H₅⁴⁺ as a twisted bow tie: a lower bound from the local energy, built term by term

An electron moves around these fixed nuclei, with positions (x, y, z) in bohr:
  1: charge 1 at (0, 0, 0)
  2: charge 1 at (0.96, 0, 2.09)
  3: charge 1 at (−0.96, 0, 2.09)
  4: charge 1 at (0, 0.96, −2.09)
  5: charge 1 at (0, −0.96, −2.09)
E is the ground-state energy. In atomic units, without the constant repulsion between the nuclei, H = −∇²/2 + V, where V is the sum over the nuclei of −(charge)/(distance from the nucleus). Write Δ for ∇².
A variational calculation with many Gaussians gives E ≈ −2.2973 (computed). The task is to prove a lower bound without a basis set.

Terms that are alike share a coefficient, and are written as sums:
  Σ is over all the nuclei
  Σ_A is over nucleus 1
  Σ_B is over nuclei 2, 3, 4 and 5
  Σ_K is over the pairs (2, 3) and (4, 5), 1.9 apart
  Σ_L is over the pairs (1, 2), (1, 3), (1, 4) and (1, 5), 2.3 apart
  Σ_T is over the triples (1, 2, 3) and (1, 4, 5)
Inside a sum, a, b and d are the electron's distances from the first, second and third nucleus. So |∇a| = 1 and Δa = 2/a, and c = ∇a·∇b is the cosine of the angle between the directions to the two nuclei. Also r² = x² + y² + z².

The local energy of φ = exp(−S) is
  W = Hφ/φ = V + ΔS/2 − |∇S|²/2.
For any state ψ, integration by parts gives ⟨ψ|H − W|ψ⟩ = ∫|∇ψ − ψ∇φ/φ|²/2 ≥ 0, so E ≥ inf W (Barta's inequality). Here S must be finite inside the region. It may have cusps, but no kink across a surface, which would add a delta function to W. W is concave in the coefficients of S, so optimizing them is a convex problem with one constraint for each configuration, and only a few constraints are active. Adding a multiple of f to S changes W at the rate Δf/2 − ∇S·∇f. It can raise the best bound by at most its coefficient times the sum of these rates, weighted by the active constraints' Lagrange multipliers. Limits are for ε → 0⁺. Where W diverges, the constraint is that its leading coefficient is not negative, and the rates are those of that coefficient. The rates use the printed coefficients. Multipliers and optimized values are only computed. The multipliers add up to 1, apart from those where W diverges, and negligible ones are left out. “Proved” means that W ≥ the bound was verified for all configurations by interval arithmetic on boxes, with 1/r as a coordinate far away, and with each pole bounded through its coefficient. Proved bounds are rounded down, and the gaps and their percentages come from the bounds and E as printed.

Start with S = α Σ_A(a) + β Σ_B(a), a product of orbitals on all the nuclei. W's poles at the nuclei must not be negative, so α ≥ 1 and β ≥ 1. But far away all the ∇a are parallel, so |∇S|² tends to at least 25, and the best bound is only −25/2. S needs each cusp only near its own nucleus.

Each new term comes from a scan of simple ones, with additive constants sized from the variational calculation. Every candidate in turn is added, with all the coefficients roughly optimized, and one is picked by how close its bound comes to the computed E, with a penalty for a long formula. The other candidates shown are sampled afterwards, favouring those that gain, but leaving out any that beat it or nearly tie. Pairs of the candidates shown are tried too, though some may be skipped. A pair is kept only if it looks clearly better than those tried that include the term picked and have no tiny coefficient. The search also tries dropping a term that it added earlier, or changing any additive constant in it. These tries are reported only when they are adopted.

Round 1. About 110 candidates are tried for a term γf, including these:
  f = ln(2 Σ_A(exp(−a)) + Σ_B(exp(−a))).
  f = Σ_K(ab/(a + b)), Δf = Σ_K(2a/(b(a + b)) + 2b/(a(a + b)) + 2c/(a + b) − 2a(2 + c)/(a + b)² − 2b(2 + c)/(a + b)² + 4ab(1 + c)/(a + b)³).
  f = Σ_A(√(5 + a²)), Δf = Σ_A(3/√(5 + a²) − a²/((5 + a²)√(5 + a²))).
  f = Σ_L((a − b)²/(a + b)²), Δf = Σ_L(4(a − b)/(a(a + b)²) − 4(a − b)/(b(a + b)²) + 4(1 − c)/(a + b)² − 4(a − b)²/(a(a + b)³) − 4(a − b)²/(b(a + b)³) + 12(1 + c)(a − b)²/(a + b)⁴).
  f = Σ_K(1/(a + b)), Δf = Σ_K(−2/(a(a + b)²) − 2/(b(a + b)²) + 4(1 + c)/(a + b)³).
With all the coefficients optimized again:
  f | best γ | bound
  ln(2 Σ_A(exp(−a)) + Σ_B(exp(−a))) | −1.3 | −2.35
  Σ_K(ab/(a + b)) | 1.7 | −3.92
  Σ_A(√(5 + a²)) | −4.3 | −2.83
  Σ_L((a − b)²/(a + b)²) | −0.50 | −3.04
  Σ_K(1/(a + b)) | −6.4 | −5.84
Keep ln(2 Σ_A(exp(−a)) + Σ_B(exp(−a))), so that S = α Σ_A(a) + β Σ_B(a) + γ ln(2 Σ_A(exp(−a)) + Σ_B(exp(−a))).
With γ = −1.3, β = 0.153 and α = −0.082, E ≥ −2.355 is proved, which leaves a gap of 0.058 to the computed E.
At the optimum, the active constraints are:
  (1) (0.55, 0, −1.29), 1.4 from nuclei 1, 4 and 5: multiplier 0.77
  (2) (1, 0, 2.8), 0.71 from nucleus 2: multiplier 0.23
  (3) (ε, 0, 0), on nucleus 1: εW → α − 0.833γ − 1 (to three digits), multiplier 0.16

Round 2. About 110 candidates are tried for a term δf, including these:
  f = Σ_K(ln(5 + (a − b)²)), Δf = Σ_K(4(a − b)/(a(5 + (a − b)²)) − 4(a − b)/(b(5 + (a − b)²)) + 4(1 − c)/(5 + (a − b)²) + 8(a − b)²(c − 1)/(5 + (a − b)²)²).
  f = z²/(5 + r²)², Δf = 2/(5 + r²)² − 28z²/(5 + r²)³ + 24r²z²/(5 + r²)⁴.
  f = Σ_K(1/(2 + ab)), Δf = Σ_K(−2a/(b(2 + ab)²) − 2b/(a(2 + ab)²) − 2c/(2 + ab)² + 2a²/(2 + ab)³ + 2b²/(2 + ab)³ + 4abc/(2 + ab)³).
  f = Σ_B(a²/(1 + a)), Δf = Σ_B(6/(1 + a) − 6a/(1 + a)² + 2a²/(1 + a)³).
  f = √(5 + r²), Δf = 3/√(5 + r²) − r²/((5 + r²)√(5 + r²)).
  f = Σ_L((a − b)²/(a + b)²).
  f = Σ_K((a − b)⁴), Δf = Σ_K(8(a − b)³/a − 8(a − b)³/b + 24(1 − c)(a − b)²).
With all the coefficients optimized again:
  f | rates at (1), (2), (3) | weighted sum | best δ | bound
  Σ_K(ln(5 + (a − b)²)) | 0.41, −0.030, 0 | 0.31 | 0.077 | −2.335
  z²/(5 + r²)² | −0.033, −0.0014, 0 | −0.026 | −0.50 | −2.342
  Σ_K(1/(2 + ab)) | −0.0405, 0.195, 0 | 0.014 | 0.22 | −2.351
  Σ_B(a²/(1 + a)) | 1.07, −3.09, 0 | 0.11 | 0.12 | −2.347
  √(5 + r²) | 0.24, −1.0, 0 | −0.045 | −0.16 | −2.347
  Σ_L((a − b)²/(a + b)²) | 0.79, 0.38, −7.0 | −0.42 | −0.0058 | −2.352
  Σ_K((a − b)⁴) | 0.12, 10, 0 | 2.4 | 0.00076 | −2.353
Keep Σ_K(ln(5 + (a − b)²)), so that S = α Σ_A(a) + β Σ_B(a) + γ ln(2 Σ_A(exp(−a)) + Σ_B(exp(−a))) + δ Σ_K(ln(5 + (a − b)²)).
With δ = 0.08, γ = −1.3, β = 0.144 and α = −0.082, E ≥ −2.337 is proved, which leaves a gap of 0.040.
At the optimum, the active constraints are:
  (1) (0.5, 0.6, 0.9), 1.2 from nucleus 1: multiplier 0.82
  (2) (0, 1.2, −2.6), 0.56 from nucleus 4: multiplier 0.18
  (3) (ε, 0, 0), on nucleus 1: εW → α − 0.833γ − 1 (to three digits), multiplier 0.14

Round 3. About 100 candidates are tried for a term ηf, including these:
  f = Σ_L(ln(0.5 + ab)), Δf = Σ_L(2a/(b(0.5 + ab)) + 2b/(a(0.5 + ab)) + 2c/(0.5 + ab) − a²/(0.5 + ab)² − b²/(0.5 + ab)² − 2abc/(0.5 + ab)²).
  f = Σ_L(a/(a + b)), Δf = Σ_L(2/(a(a + b)) − 2(2 + c)/(a + b)² − 2a/(b(a + b)²) + 4a(1 + c)/(a + b)³).
  f = Σ_A(√(0.5 + a²)), Δf = Σ_A(3/√(0.5 + a²) − a²/((0.5 + a²)√(0.5 + a²))).
  f = Σ_T(abd/(a + b + d)³).
  f = Σ_L((a − b)²/(a + b)²).
  f = Σ_K(1/(a + b)).
  f = Σ_L(1/(a + b)), Δf = Σ_L(−2/(a(a + b)²) − 2/(b(a + b)²) + 4(1 + c)/(a + b)³).
With all the coefficients optimized again:
  f | rates at (1), (2), (3) | weighted sum | best η | bound
  Σ_L(ln(0.5 + ab)) | −0.64, −3.4, 18 | 1.4 | 0.0012 | −2.334
  Σ_L(a/(a + b)) | −0.197, −0.100, 1.74 | 0.064 | 0.016 | −2.334
  Σ_A(√(0.5 + a²)) | 0.171, −1.25, 0 | −0.085 | −0.016 | −2.334
  Σ_T(abd/(a + b + d)³) | −0.020, −0.011, 0.11 | −0.0030 | no gain (meaning under about 1% of what is left to gain)
  Σ_L((a − b)²/(a + b)²) | 0.93, 0.35, −7.0 | −0.15 | no gain
  Σ_K(1/(a + b)) | 0.0080, 0.26, 0 | 0.053 | 0.26 | −2.326
  Σ_L(1/(a + b)) | 0.046, 0.41, −0.76 | 0.0051 | no gain
Keep Σ_K(1/(a + b)), so that S = α Σ_A(a) + β Σ_B(a) + γ ln(2 Σ_A(exp(−a)) + Σ_B(exp(−a))) + δ Σ_K(ln(5 + (a − b)²)) + η Σ_K(1/(a + b)).
With η = 0.25, δ = 0.11, γ = −1.314, β = 0.16 and α = −0.09, E ≥ −2.328 is proved, which leaves a gap of 0.031.
At the optimum, the active constraints are:
  (1) (0.95, 0.37, 0.46), 1.1 from nucleus 1: multiplier 0.61
  (2) (0, 0, 1.4), 1.2 from nuclei 2 and 3: multiplier 0.24
  (3) (1.3, 0, 2.66), 0.66 from nucleus 2: multiplier 0.15
  (4) (ε, 0, 0), on nucleus 1: εW → α − 0.833γ − 1 (to three digits), multiplier 0.18
  (5) (0.96 + ε, 0, 2.09), on nucleus 2: εW → β − 0.729γ − 0.442δ − 0.271η − 1 (to three digits), multiplier 0.035

Round 4. About 100 candidates are tried for a term ζf, including these:
  f = Σ_L(b/(0.3 + a)), Δf = Σ_L(2/(b(0.3 + a)) − 2b/(a(0.3 + a)²) − 2c/(0.3 + a)² + 2b/(0.3 + a)³).
  f = x²y²/(5 + r²)³, Δf = 2x²/(5 + r²)³ + 2y²/(5 + r²)³ − 66x²y²/(5 + r²)⁴ + 48r²x²y²/(5 + r²)⁵.
  f = Σ_L((a − b)²), Δf = Σ_L(12 − 4a/b − 4b/a − 4c).
  f = ln(Σ(1/(5 + a)⁴)), for which, with m for the sum, ∇m = Σ((−4/(5 + a)⁵)∇a), Δm = Σ(20/(5 + a)⁶ − 8/(a(5 + a)⁵)) and Δf = Δm/m − |∇m|²/m².
  f = ln(Σ(1/(1 + a²))), for which, with m for the sum, ∇m = Σ((−2a/(1 + a²)²)∇a), Δm = Σ(8a²/(1 + a²)³ − 6/(1 + a²)²) and Δf = Δm/m − |∇m|²/m².
  f = Σ_A(1/(5 + a²)), Δf = Σ_A(8a²/(5 + a²)³ − 6/(5 + a²)²).
  f = Σ_A(1/(0.5 + a²)), Δf = Σ_A(8a²/(0.5 + a²)³ − 6/(0.5 + a²)²).
With all the coefficients optimized again:
  f | rates at (1), (2), (3), (4), (5) | weighted sum | best ζ | bound
  Σ_L(b/(0.3 + a)) | 3.6, 1.5, 0.52, −100, 0.38 | −15 | −0.00056 | −2.3231
  x²y²/(5 + r²)³ | 0.00035, 0, 0.00065, 0, 0 | 0.00031 | no gain
  Σ_L((a − b)²) | 5.37, 2.17, −5.21, −18.4, −4.60 | −0.46 | −0.0018 | −2.3259
  ln(Σ(1/(5 + a)⁴)) | 0.143, −0.217, 0.388, −0.425, −0.484 | −0.00009 | no gain
  ln(Σ(1/(1 + a²))) | 0.29, −0.22, 0.21, 0, 0 | 0.16 | 0.055 | −2.3228
  Σ_A(1/(5 + a²)) | 0.0036, −0.022, 0.050, 0, 0 | 0.0044 | no gain
  Σ_A(1/(0.5 + a²)) | 0.72, 0.16, 0.12, 0, 0 | 0.50 | 0.014 | −2.3224
Keep Σ_A(1/(0.5 + a²)), so that S = α Σ_A(a) + β Σ_B(a) + γ ln(2 Σ_A(exp(−a)) + Σ_B(exp(−a))) + δ Σ_K(ln(5 + (a − b)²)) + η Σ_K(1/(a + b)) + ζ Σ_A(1/(0.5 + a²)).
With ζ = 0.01, η = 0.28, δ = 0.123, γ = −1.33, β = 0.163 and α = −0.104, E ≥ −2.324 is proved, which leaves a gap of 0.027.
At the optimum, the active constraints are:
  (1) (0.88, 0, 0.74), 1.1 from nucleus 1: multiplier 0.56
  (2) (1.4, 0, 2.7), 0.75 from nucleus 2: multiplier 0.2
  (3) (0, 0, 1.5), 1.1 from nuclei 2 and 3: multiplier 0.12
  (4) (0, 0, 1.7), 1.0 from nuclei 2 and 3: multiplier 0.07
  (5) (0.2, 0.1, 0), 0.22 from nucleus 1: multiplier 0.05

Round 5. About 80 candidates are tried for a term κf, including these:
  f = ln(Σ(exp(−2a))), for which, with m for the sum, ∇m = Σ((−2 exp(−2a))∇a), Δm = Σ((4 − 4/a) exp(−2a)) and Δf = Δm/m − |∇m|²/m².
  f = Σ_L((a − b)⁴), Δf = Σ_L(8(a − b)³/a − 8(a − b)³/b + 24(1 − c)(a − b)²).
  f = Σ_A(1/(2 + a²)), Δf = Σ_A(8a²/(2 + a²)³ − 6/(2 + a²)²).
  f = Σ_L(ab/(a + b)), Δf = Σ_L(2a/(b(a + b)) + 2b/(a(a + b)) + 2c/(a + b) − 2a(2 + c)/(a + b)² − 2b(2 + c)/(a + b)² + 4ab(1 + c)/(a + b)³).
  f = Σ_T(abd/(a + b + d)²).
  f = ln(Σ(exp(−a))), for which, with m for the sum, ∇m = Σ((−exp(−a))∇a), Δm = Σ((1 − 2/a) exp(−a)) and Δf = Δm/m − |∇m|²/m².
  f = Σ_L(ln(a² + b²)), Δf = Σ_L(12/(a² + b²) − 4a²/(a² + b²)² − 4b²/(a² + b²)² − 8abc/(a² + b²)²).
With all the coefficients optimized again:
  f | rates at (1), (2), (3), (4), (5) | weighted sum | best κ | bound
  ln(Σ(exp(−2a))) | 0.78, 0.84, 0.093, −0.051, −6.3 | 0.30 | 0.021 | −2.3198
  Σ_L((a − b)⁴) | 18, −41, −25, −12, −270 | −15 | −0.00010 | −2.3216
  Σ_A(1/(2 + a²)) | 0.036, 0.083, −0.0051, 0.015, −0.58 | 0.0082 | no gain
  Σ_L(ab/(a + b)) | −0.27, −2.4, 0.57, 0.62, 10 | −0.019 | no gain
  Σ_T(abd/(a + b + d)²) | −0.0437, −0.267, 0.00761, 0.00746, 1.24 | −0.014 | −0.036 | −2.3221
  ln(Σ(exp(−a))) | 0.061, 0.59, −0.32, −0.38, −2.2 | −0.023 | no gain
  Σ_L(ln(a² + b²)) | 0.95, −3.3, 2.6, 1.9, 2.3 | 0.43 | 0.0023 | −2.3220
Some of their pairs, including the one that looked best, as κf + νg:
  f | g | best κ, ν | bound
  Σ_A(1/(2 + a²)) | Σ_T(abd/(a + b + d)²) | 0.24, −0.35 | −2.3162
  ln(Σ(exp(−2a))) | Σ_A(1/(2 + a²)) | 0.019, 0.059 | −2.3188
  ln(Σ(exp(−a))) | Σ_L(ln(a² + b²)) | 0.012, 0.0030 | −2.3220
  Σ_L((a − b)⁴) | Σ_L(ln(a² + b²)) | −0.000084, 0.0016 | −2.3215
Keep Σ_A(1/(2 + a²)) and Σ_T(abd/(a + b + d)²), so that S = α Σ_A(a) + β Σ_B(a) + γ ln(2 Σ_A(exp(−a)) + Σ_B(exp(−a))) + δ Σ_K(ln(5 + (a − b)²)) + η Σ_K(1/(a + b)) + ζ Σ_A(1/(0.5 + a²)) + κ Σ_A(1/(2 + a²)) + ν Σ_T(abd/(a + b + d)²).
With ν = −0.35, κ = 0.24, ζ = 0.003, η = 0.15, δ = 0.09, γ = −1.417, β = 0.135 and α = −0.005, E ≥ −2.3171 is proved, which leaves a gap of 0.020.

In all, S = −0.005 Σ_A(a) + 0.135 Σ_B(a) − 1.417 ln(2 Σ_A(exp(−a)) + Σ_B(exp(−a))) + 0.09 Σ_K(ln(5 + (a − b)²)) + 0.15 Σ_K(1/(a + b)) + 0.003 Σ_A(1/(0.5 + a²)) + 0.24 Σ_A(1/(2 + a²)) − 0.35 Σ_T(abd/(a + b + d)²)
gives E ≥ −2.3171. The gap is 0.86% of the binding energy, −E.